Consistent marginals for the spin-1 XXZ chain with single-ion anisotropy

Each site n ∈ ℤ has a spin Sₙ of length 1 (ħ = 1), and

H = Σₙ [SˣₙSˣₙ₊₁ + SʸₙSʸₙ₊₁ + 0.5 SᶻₙSᶻₙ₊₁ + (Sᶻₙ)²].

Bound the ground-state energy per site, e, by requiring a cluster's density matrix to look translation invariant.

Gaps and percentages come from the printed, rounded numbers.

On S₁S₂S₃, sharing each term equally among its copies gives

K = (1/2) (Sˣ₁Sˣ₂ + Sʸ₁Sʸ₂ + Sˣ₂Sˣ₃ + Sʸ₂Sʸ₃) + (1/4) (Sᶻ₁Sᶻ₂ + Sᶻ₂Sᶻ₃) + (1/3) [(Sᶻ₁)² + (Sᶻ₂)² + (Sᶻ₃)²],

whose translates add up to H. The sectors of K begin at −0.94793 for total Sᶻ = 0 (7 states), −0.708 for ±1 (6), 0.074 for ±2 (3) and 1.5 for ±3 (1). The lowest is a root of 36λ³ − 39λ² − 44λ + 24. So e ≥ −0.9480 (bounds are verified and rounded outwards). Averaged over translations, the true state has the same reduced density matrix (marginal) on S₁S₂ and S₂S₃, and minimizing ⟨K⟩ under that condition raises the bound to −0.9041. To see what matters, each row below requires one more operator to have the same mean on all its copies in the cluster. Each was picked for its gain and simplicity, from up to 13 tried at that step.

operator | copies' means in the previous optimal density matrix | e ≥ | part of the full gain so far
(Sᶻₙ)² | 0.30, 0.43, 0.30 | −0.9041 | 100%

The multipliers of these conditions add terms that cancel between translates. Rounded, they give the certificate

K′ = 0.5 (Sˣ₁Sˣ₂ + Sʸ₁Sʸ₂) + 0.5 (Sˣ₂Sˣ₃ + Sʸ₂Sʸ₃) + 0.25 Sᶻ₁Sᶻ₂ + 0.25 Sᶻ₂Sᶻ₃ + (Sᶻ₂)².

On |1, 0, −1⟩, |1, −1, 0⟩, |0, 1, −1⟩, |0, 0, 0⟩, |0, −1, 1⟩, |−1, 1, 0⟩, |−1, 0, 1⟩ the matrix is [[0, 0.5, 0.5, 0, 0, 0, 0], [0.5, 0.75, 0, 0.5, 0, 0, 0], [0.5, 0, 0.75, 0.5, 0, 0, 0], [0, 0.5, 0.5, 0, 0.5, 0.5, 0], [0, 0, 0, 0.5, 0.75, 0, 0.5], [0, 0, 0, 0.5, 0, 0.75, 0.5], [0, 0, 0, 0, 0.5, 0.5, 0]]. The sectors of K′ begin at (3 − √105)/8 ≈ −0.9059 for total Sᶻ = 0, −0.801 for ±1, −0.319 for ±2 and 1.5 for ±3. So e ≥ −0.9059. The last row's −0.9041 uses the multipliers before rounding, in a separate certificate.

On S₁…S₄, equal shares give −0.8921, and equal marginals on S₁S₂S₃ and S₂S₃S₄ give −0.8437.

operator | copies' means in the previous optimal density matrix | e ≥ | part of the full gain so far
(Sᶻₙ)² | 0.31, 0.40, 0.40, 0.31 | −0.8719 | 42%
SˣₙSˣₙ₊₁ + SʸₙSʸₙ₊₁ | −1.24, −0.96, −1.24 | −0.8437 | 100%

Rounded, the multipliers of these conditions give

K″ = 0.2 (Sˣ₁Sˣ₂ + Sʸ₁Sʸ₂) + 0.6 (Sˣ₂Sˣ₃ + Sʸ₂Sʸ₃) + 0.2 (Sˣ₃Sˣ₄ + Sʸ₃Sʸ₄) + 0.2 Sᶻ₁Sᶻ₂ + 0.1 Sᶻ₂Sᶻ₃ + 0.2 Sᶻ₃Sᶻ₄ + 0.5 (Sᶻ₂)² + 0.5 (Sᶻ₃)².

The lowest sectors of K″ begin at −0.8452 for total Sᶻ = 0, −0.800 for ±1 and −0.624 for ±2. So e ≥ −0.8452. The last row's −0.8437 uses the multipliers before rounding, in a separate certificate.

Matrix-product states of bond dimension χ give e ≤ −0.737 (χ = 2), −0.762 (χ = 4), −0.766 (χ = 8) and −0.767 (χ = 32). The best product state found has −0.563, so the correlation energy is about 0.204. The table's three lower bounds impose no condition, equal means for the terms of H, and equal marginals. The gap from the third to −0.767 is given relative to the correlation energy.

cluster | states | no condition | terms of H | marginals | gap | time
S₁S₂ | 9 | −1.187 | −1.187 | −1.187 | 206% | 0.4 s
S₁S₂S₃ | 27 | −0.9480 | −0.9041 | −0.9041 | 67% | 0.04 s
S₁…S₄ | 81 | −0.8921 | −0.8437 | −0.8437 | 38% | 0.09 s
S₁…S₅ | 243 | −0.861 | −0.815 | −0.815 | 24% | 0.3 s

Hence −0.815 ≤ e ≤ −0.767. The lower bound comes from the marginals on S₁…S₅, by a separate certificate that is not printed. On S₁…S₅, operators outside H add nothing to the digits of −0.815.

uncertified mean | optimum on 3 spins | on 5 | trial state
SˣₙSˣₙ₊₁ + SʸₙSʸₙ₊₁ | −1.179 | −1.108 | −1.065
SᶻₙSᶻₙ₊₁ | −0.184 | −0.167 | −0.152
(Sᶻₙ)² | 0.367 | 0.377 | 0.373

The optimum has entropy under 0.01 bits on S₁S₂S₃ but 1.32 on S₁S₂, a drop that no translation-invariant state can have. On S₁…S₅ the drop is 1.3 bits.

With coefficient g on O = (Sᶻₙ)², equal marginals within S₁…S₅ and freshly optimized trial states with χ ≤ 16 give:

g | e ≥ | e ≤ | product state | gap | ⟨O⟩ at the optimum | in the trial state
0.25 | −1.140 | −1.095 | −0.879 | 21% | 0.489 | 0.498
0.5 | −1.023 | −0.975 | −0.766 | 23% | 0.453 | 0.458
1 | −0.815 | −0.766 | −0.563 | 24% | 0.377 | 0.373
1.5 | −0.647 | −0.604 | −0.391 | 20% | 0.297 | 0.278
2 | −0.517 | −0.485 | −0.250 | 14% | 0.222 | 0.199